Weighted cluster bounds for the Hubbard model with correlated hopping on a chain with four-rings, hexagons and six sites per cell at n = 3/4

Spin-½ electrons move on an infinite one-dimensional lattice with sites A, B, C, D, E and F in each cell. Each cell's bonds, with the far end's cell offset in brackets, are of four types:
  α: A–D, B–F, C–F, A–E(1)
  β: A–F
  γ: B–D, C–E(1)
  δ: C–E, D–B(1)
Each site has three bonds.

  H = Σ_bonds [−t T_ij + κ(X_ij + X_ji)] + Σ_sites U d_i,

with T_ij = Σ_σ (c†_iσ c_jσ + h.c.), n_i = n_i↑ + n_i↓, d_i = n_i↑ n_i↓ and X_ij = Σ_σ (c†_iσ c_jσ + h.c.) n_i,−σ. Here t = 1, κ = 0.6 and U = 16. There are n = 3/4 electrons per site, or 9/2 per cell, and e is the ground-state energy per site. How well do clusters of 2 to 8 sites bound e from below?

Bounds are rounded outwards (lower ones down, upper ones up), and levels are rounded down unless marked “about”. Unless stated otherwise, gaps and percentages come from the printed numbers.

Single bonds. Sharing each site's terms equally among its bonds writes H − μ Σ n_i, with μ = 2.6, as a sum of two-site operators h.
  α, 4 per cell (1 = A, 2 = D): h = −T_12 + 0.6(X_12 + X_21) + (16/3)(d_1 + d_2) − (13/15)(n_1 + n_2). With N = 0 to 4 electrons the lowest levels are 0, −28/15, 14/15 − (4/15)√109 ≥ −1.8508, 38/15 and 7.2.
  β, 1 per cell (1 = A, 2 = F): the same h as α.
  γ, 2 per cell (1 = B, 2 = D): the same h as α.
  δ, 2 per cell (1 = C, 2 = E): the same h as α.
A cell has ⟨Σ n_i⟩ = 4.5, so e ≥ [4 × (−1.8667) − 1.8667 + 2 × (−1.8667) + 2 × (−1.8667) + 2.6 × 4.5]/6 ≥ −0.8501.

Upper bounds come from trial states. Uncorrelated sites, filled at random so as to minimize just the on-site terms, have energy 0. A Hartree–Fock state (local spins up to 0.39, a net spin of 0.38 per site) gives e ≤ −0.5745. Matrix-product states of bond dimension 16, 40 and 100 give e ≤ −0.5737, −0.5808 and −0.5841. A gap is the distance from a lower bound to −0.5841, relative to the energy 0.5841 gained over the uncorrelated sites.

Anderson's clusters. Averaging a ground state over the lattice's symmetries keeps its energy and gives equivalent terms equal means. The equivalent sites are A ~ F and B ~ C ~ D ~ E. So if a cluster operator h has the same total coefficient, for each type of term, as one cell of H − μ Σ n_i, then 6e − 4.5μ = ⟨h⟩, which is at least the lowest level λ of h over all sectors of particle number and Sᶻ. Each bound has its own best μ, and a cluster's means refer to a mixture of the lowest states of h with the right density. Several clusters (I, II, …) may share h, and then their λ add. In equal sharing, each of them counts once for every symmetric copy that it has per cell. The table gives the lower bound on e when each total is shared equally, and when the shares are optimized. Sites are named by position, so B1 is site B of cell 1.
row | sites | shape | bonds | largest sector | equal weights | optimized | gap | seconds
(a) | A0 B0 F0; B0 D0 B1; A0 D0 E1 | path; path; path | 1α 1β; 1γ 1δ; 2α | 9 | −0.9034 | −0.8102 | 39% | 0.4
(b) | A0 B0 D0 B1; A0 B0 C0 F0 | star; star | 1α 1γ 1δ; 2α 1β | 36 | −0.8913 | −0.7771 | 33% | 0.4
(c) | A0 B0 D0 F0 B1; A0 B0 C0 D0 F0 | 4-ring, one dangling site; 4-ring, one dangling site | 2α 1β 1γ 1δ; 3α 1β 1γ | 100 | −0.7692 | −0.6992 | 20% | 9
(d) | A0 B0 C0 E0 F0 E1 | 4-ring, two dangling sites | 3α 1β 1γ 1δ | 400 | −0.7428 | −0.6801 | 16% | 1
(e) | A0 B0 C0 D0 E0 F0 E1 | two 4-rings, one dangling site | 4α 1β 2γ 1δ | 1225 | −0.7037 | −0.6648 | 14% | 7
(f) | A0 B0 C0 D0 F0 B1 C1 E1 | two 4-rings, two dangling sites | 4α 1β 2γ 2δ | 4900 | −0.6931 | −0.6551 | 12% | 14
Optimized, (d) with 6 sites beats every equal-weight row.

Number the sites as listed, from 1. Row (b) has bonds α 13, γ 23, δ 34 in I and α 24 34, β 14 in II. In its certificate, at μ = 1.65, h is the sum over rows of the coefficient times the average of the operators.
operators | equal share | mean at equal shares (uncertified) | optimized coefficient, rounded
T_ij on α bonds, total −4:
  I: T_13 | 1/2 | 0.66 | −2
  II: T_24, T_34 | 1/2 | 0.66 | −2
d_i on A and F, total 32:
  I: d_1 | 1/2 | 0.0006 | 0.55
  II: d_1 | 1/4 | 0.0006 | 0.28
  II: d_4 | 1/4 | 0.004 | 31.17
d_i on B, C, D and E, total 64:
  I: d_2 | 1/4 | 0.0006 | 0.55
  I: d_3 | 1/4 | 0.004 | 62.34
  I: d_4 | 1/4 | 0.0006 | 0.56
  II: d_2, d_3 | 1/4 | 0.0006 | 0.55
X_ij on α bonds with i on A and F, total 2.4:
  I: X_13 | 1/2 | 0.03 | 1.75
  II: X_42, X_43 | 1/2 | 0.06 | 0.65
X_ij on α bonds with i on B, C, D and E, total 2.4:
  I: X_31 | 1/2 | 0.06 | 0.65
  II: X_24, X_34 | 1/2 | 0.03 | 1.75
X_ij on β bonds, total 1.2:
  II: X_14 | 1/2 | 0.03 | 0.88
  II: X_41 | 1/2 | 0.06 | 0.32
X_ij on γ bonds, total 2.4:
  I: X_23 | 1/2 | 0.03 | 1.75
  I: X_32 | 1/2 | 0.06 | 0.65
X_ij on δ bonds, total 2.4:
  I: X_34 | 1/2 | 0.06 | 0.65
  I: X_43 | 1/2 | 0.03 | 1.75
n_i on A and F, total −3.3:
  I: n_1 | 1/2 | 0.83 | −0.69
  II: n_1 | 1/4 | 0.83 | −0.34
  II: n_4 | 1/4 | 0.52 | −2.27
n_i on B, C, D and E, total −6.6:
  I: n_2 | 1/4 | 0.83 | −0.69
  I: n_3 | 1/4 | 0.52 | −4.54
  I: n_4 | 1/4 | 0.83 | −0.68
  II: n_2, n_3 | 1/4 | 0.83 | −0.69
The terms that leave no choice add −2 T_23 − 2 T_34 on I; −T_14 on II.
With 0, 1, 2, … electrons the lowest levels are about 0.00, −6.58, −7.88, −8.058, −7.69, −7.18, −7.02, −7.01, 50.80 on I; 0.00, −3.29, −3.94, −4.029, −3.85, −3.59, −3.51, −3.50, 25.40 on II. The proved minima give e ≥ [−8.0585 − 4.0294 + 1.65 × 4.5]/6 ≥ −0.7772. A separate certificate, not shown, has less rounded coefficients, and its own minima over all particle numbers give −0.7771. Equal weights let ⟨n_2⟩ in II exceed ⟨n_3⟩ in I by 0.31, and the optimum brings both to about 0.75.

Reweighting (b) gains 0.1142, or 37% of its gap at equal weights. By the unrounded bounds of separate runs, reweighting only n_i gives 84% of that gain, only d_i gives 4%, only X_ij gives 2% and only T_ij gives under 1%. Reweighting all but n_i gives 6%, all but d_i gives 94%, all but X_ij gives 97% and all but T_ij gives over 99%.

The gap 0.1930 of (b) splits among the terms of H by the difference of their uncertified means:
term | coefficient per site | mean in the bound | in the best trial state | part of the gap
T_ij on α bonds | −2/3 | 0.59018 | 0.43337 | 0.105
T_ij on β bonds | −1/6 | 0.59018 | 0.40585 | 0.031
T_ij on γ bonds | −1/3 | 0.59019 | 0.42192 | 0.056
T_ij on δ bonds | −1/3 | 0.59018 | 0.43151 | 0.053
d_i on A and F | 16/3 | 0.00152 | 0.00075 | −0.004
d_i on B, C, D and E | 32/3 | 0.00152 | 0.00088 | −0.007
X_ij on α bonds with i on A and F | 0.4 | 0.04661 | 0.02410 | −0.009
X_ij on α bonds with i on B, C, D and E | 0.4 | 0.04661 | 0.02467 | −0.009
X_ij on β bonds | 0.2 | 0.04661 | 0.01732 | −0.006
X_ij on γ bonds | 0.4 | 0.04661 | 0.01992 | −0.011
X_ij on δ bonds | 0.4 | 0.04661 | 0.03131 | −0.006

Result: −0.6551 ≤ e ≤ −0.5841, a gap of 12%. The lower bound comes from row (f), by a separate certificate that is not shown. The best mean-field energy found, −0.5745, is too high by 0.0096 to 0.0806.